Band bottom of a rectangular array of quantum dots with plane group p2gg

A particle in the infinite continuum has H = −∇²/(4π²) + V. The cell is spanned by perpendicular vectors of lengths 1 and 1.5. With centres in fractional coordinates, V = −8 in discs of radius 0.2 centred at (0.15, 0.35), (0.35, 0.85), (0.65, 0.15) and (0.85, 0.65); and V = 0 elsewhere. Bound its least energy E₀.

Bounds are rounded outwards (lower ones down, upper ones up), and each term in a sum's upper bound is rounded up. Percentage widths come from the printed numbers.

The discs fill f = 4×π×0.2²/1.5 ≈ 0.3351 of the cell. So ⟨V⟩ ≈ −2.681, its variance is σ² ≈ 14.26, and −8 ≤ E₀ ≤ −2.68. Wave vectors are listed in the reciprocal basis, so exp(2πi G·r) is periodic for integers G = (h, j), and |G|² = h² + (4/9)j². The ground state is periodic, and every wave but the constant has kinetic energy t = |G|² ≥ 4/9. Temple's bound fails, since 4/9 − 8 doesn't exceed ⟨V⟩. Capping all those t at 4/9 lowers H to 4/9 + V minus 4/9 times the projector on the constant. So E is a lower bound if 4/9 + V − E is positive, with harmonic mean at least 4/9. At E = −7.72 that mean is 1/(0.3351/(4/9 − 0.28) + 0.6649/(4/9 + 7.72)) ≈ 0.472.

The Fourier coefficients are V(G) = V f F S, where F = 2J₁(x)/x at x = 2π|G| × radius, and S is the mean of exp(−2πi G·r) over the centres. Let w sum |V(G)|² over a set of equivalent G, so that by Parseval the w total σ². Among the first shells, it vanishes for (0, 1), (1, 0) and (0, 3). Off the constant, H ≥ t − 8, so by the Schur complement any E below −68/9 with Σ w/(t − 8 − E) ≤ ⟨V⟩ − E is a lower bound. Try E = −7.87, with F and w calculated from unrounded values:

G | count | t | x | F | S | w | w/(t − 0.13) ≤
(1, 1) | 4 | 13/9 | 1.51 | 0.741 | −0.345 | 1.883 | 1.433
(0, 2) | 2 | 16/9 | 1.68 | 0.688 | −0.309 | 0.6493 | 0.395
(1, 2) | 4 | 25/9 | 2.09 | 0.543 | 0.769 | 5.022 | 1.897
(2, 0) | 2 | 4 | 2.51 | 0.393 | −0.309 | 0.212 | 0.055
(2, 1) | 4 | 40/9 | 2.65 | 0.345 | −0.769 | 2.024 | 0.470

The remaining 4.47, or 31% of σ², has t ≥ 5 and adds at most 0.918. The total, 5.168, is under ⟨V⟩ − E ≥ 5.189, so E₀ ≥ −7.87, which is worse than −7.72.

In real space, cut out a disc of radius 0.27 around each dot, with a free (Neumann) wall, which can only lower the energy. These don't overlap, and H ≥ 0 between them. At E = −6.06 the radial solution J₀(qr) has q ≈ 8.751, no node, and u′/u ≈ −13.76 at r = 0.2. The outer solution, with decay rate 15.47 and no slope at the wall, has the lower value −13.83 there. Joined, they make a positive u with Hu ≥ Eu, so E₀ ≥ −6.06, which is better than −7.72.

Now keep all waves below t = Λ, and write [g] for a function's matrix in them. Schur's bound subtracts ([V²] − [V]²)/(Λ − 8 − E) from [V]. Capping the kinetic energy at Λ replaces [V] by [1/(Λ + V − E)]⁻¹ − Λ + E, since a positive g is at least [1/g]⁻¹. Either way, E is a lower bound if t plus that matrix has no eigenvalue below E.

waves | Λ | Ritz (upper) | Schur | capped | width/(⟨V⟩ − E₀) | time
1 | 4/9 | −2.68 | −9.62 | −7.72 | 158% | 4 ms
9 | 16/9 | −4.43 | −9.16 | −6.94 | 79% | 5 ms
27 | 52/9 | −5.67 | −7.00 | −6.12 | 14% | 6 ms
65 | 136/9 | −5.83 | −5.99 | −5.95 | 3.8% | 11 ms
199 | 388/9 | −5.868 | −5.898 | −5.895 | 0.84% | 55 ms
599 | 128 | −5.8767 | −5.8819 | −5.8818 | 0.16% | 0.7 s

So −5.8818 ≤ E₀ ≤ −5.8767. The table's percentages take ⟨V⟩ − E₀ as 3.1957. From 65 waves on, the width falls about as Λ^−1.5. The Ritz state has kinetic energy 1.5, and 92% of its weight in the discs, which fill 34%.

Second-order perturbation theory has Σw/t ≈ 1.304 + 0.365 + 1.808 + 0.053 + 0.455, plus at most 0.894. Its energy, in [−7.56, −6.66], is provably too low.

At other strengths:

V scaled by | ⟨V⟩ | capped, one wave | E₀ from 199 waves
−1 | 2.68 | 0.14 | [0.845, 0.857]
0.25 | −0.67 | −1.73 | [−0.958, −0.955]
1 | −2.68 | −7.72 | [−5.895, −5.868]
4 | −10.72 | −31.71 | [−29.27, −29.15]